Sharing the kinetic energy among the terms of the potential ln r + 0.25r³ + r⁶

In the continuum in three dimensions, H = −∇² + V(r) (ħ = 1, mass ½), with V(r) = ln r + 0.25r³ + r⁶. Bound the lowest level E for ℓ = 1, ℓ = 3 and ℓ = 5 by splitting H into three one-term problems. Errors, in brackets, are relative to the kinetic energy.

Bounds are rounded outwards (lower ones down, upper ones up), and the scaled levels ε are rounded down. Errors come from the printed numbers.

Give each term a share x of T = −∇². The lowest level of a sum is at least the sum of the lowest levels, which by scaling are [ε − ½ ln(1/x)] for ln r, 0.25^(2/5) x^(3/5) ε for 0.25r³ and x^(3/4) ε for r⁶. Each ε is the level for coefficients of unit size. It depends on λ, where the centrifugal term is (λ² − ¼)/r². Validated node counts bound ε from below. The best shares make ⟨T⟩ equal in the pieces' own ground states. Next, λ²/r² can have its own shares y, so that a piece's kinetic part is proportional to x(−d²/dr² − 1/(4r²)) + yλ²/r², and its own λ is λ√(y/x). The best y make the pieces agree on ⟨1/r²⟩ too. Moments are uncertified, as is a piece's slack, which is its energy in the true state minus its lowest level. Errors are measured from the middle of the true level's interval.

For ℓ = 1, λ = 1.5, and the true level has 8.6475 < E < 8.6476, ⟨T⟩ ≈ 6.59 and ⟨1/r²⟩ ≈ 1.60. With ε = 1.64114, 6.19185 and 8.46549, equal shares give 1.092 + 1.840 + 3.714, or E ≥ 6.64 (30%), and ⟨T⟩ ≈ 1.50, 3.31 and 8.36. Shares 0.0759, 0.0598 and 0.8643 give 0.3520 + 0.6562 + 7.5884, or E ≥ 8.596 (0.78%), with ⟨T⟩ ≈ 6.59, 6.58 and 6.58, and ⟨1/r²⟩ ≈ 1.98, 1.69 and 1.57. With both kinds of share:
term | x | y | own λ | ε | level | ⟨1/r²⟩ | share of slack
ln r | 0.036 | 0.109 | 2.6101 | 2.04696 | 0.3848 | 1.60 | 78%
0.25r³ | 0.052 | 0.0663 | 1.6937 | 6.74981 | 0.6578 | 1.60 | 15%
r⁶ | 0.912 | 0.8247 | 1.4264 | 8.13425 | 7.5913 | 1.60 | 7%
This sums to E ≥ 8.633 (0.22%), so y removes 72% of the error. The radial function r exp(−½(r/b)²) has ⟨H⟩ ≈ 2.5/b² + 0.351578 + ln b + 1.12838b³ + 39.375b⁶. At b = 0.607 that is 6.785 − 0.148 + 0.252 + 1.969, so E ≤ 8.86 (3.2%). The radial function r exp(−½(r/b)^2.6) has ⟨H⟩ ≈ 4.03501/b² + 0.143054 + ln b + 0.554092b³ + 8.32792b⁶. At b = 0.782 that is 6.5983 − 0.1028 + 0.2650 + 1.9045, so E ≤ 8.665 (0.26%).

For ℓ = 3, λ = 3.5, and the true level has 19.49795 < E < 19.49796, ⟨T⟩ ≈ 14.5 and ⟨1/r²⟩ ≈ 0.860. With ε = 2.28414, 12.2734 and 18.9027, equal shares give 1.73 + 3.65 + 8.29, or E ≥ 13.6 (41%), and ⟨T⟩ ≈ 1.50, 6.56 and 18.7. Shares 0.0345, 0.0461 and 0.9194 give 0.6007 + 1.1127 + 17.7481, or E ≥ 19.461 (0.25%), with ⟨T⟩ ≈ 14.5, 14.5 and 14.5, and ⟨1/r²⟩ ≈ 0.983, 0.898 and 0.854. With both kinds of share:
term | x | y | own λ | ε | level | ⟨1/r²⟩
ln r | 0.013 | 0.0427 | 6.3432 | 2.79992 | 0.62852 | 0.860
0.25r³ | 0.036 | 0.0504 | 4.1413 | 14.351 | 1.12160 | 0.860
r⁶ | 0.951 | 0.9069 | 3.4179 | 18.424 | 17.74268 | 0.860
This sums to E ≥ 19.4928 (0.036%), so y removes 86% of the error. The radial function r³ exp(−½(r/b)^2.7) has ⟨H⟩ ≈ 8.68689/b² + 0.387607 + ln b + 0.969359b³ + 20.6113b⁶. At b = 0.774 that is 14.5005 + 0.1314 + 0.4495 + 4.4315, so E ≤ 19.513 (0.10%).

For ℓ = 5, λ = 5.5, and the true level has 32.60231 < E < 32.60232, ⟨T⟩ ≈ 24.2 and ⟨1/r²⟩ ≈ 0.642. With ε = 2.67263, 18.9161 and 31.7192, equal shares give 2.12 + 5.62 + 13.91, or E ≥ 21.6 (45%), and ⟨T⟩ ≈ 1.50, 10.1 and 31.3. Shares 0.0207, 0.0378 and 0.9415 give 0.7338 + 1.5223 + 30.3171, or E ≥ 32.573 (0.12%), with ⟨T⟩ ≈ 24.2, 24.2 and 24.2, and ⟨1/r²⟩ ≈ 0.707, 0.665 and 0.640. With both kinds of share:
term | x | y | own λ | ε | level | ⟨1/r²⟩
ln r | 0.0067 | 0.0241 | 10.431 | 3.25707 | 0.75425 | 0.642
0.25r³ | 0.028 | 0.0406 | 6.6229 | 22.8347 | 1.53485 | 0.642
r⁶ | 0.9653 | 0.9353 | 5.4139 | 31.1239 | 30.31034 | 0.642
This sums to E ≥ 32.5994 (0.012%), so y removes 90% of the error. The radial function r⁵ exp(−½(r/b)^2.7) has ⟨H⟩ ≈ 13.6206/b² + 0.542323 + ln b + 1.45111b³ + 42.3398b⁶. At b = 0.751 that is 24.1500 + 0.2560 + 0.6146 + 7.5961, so E ≤ 32.617 (0.061%).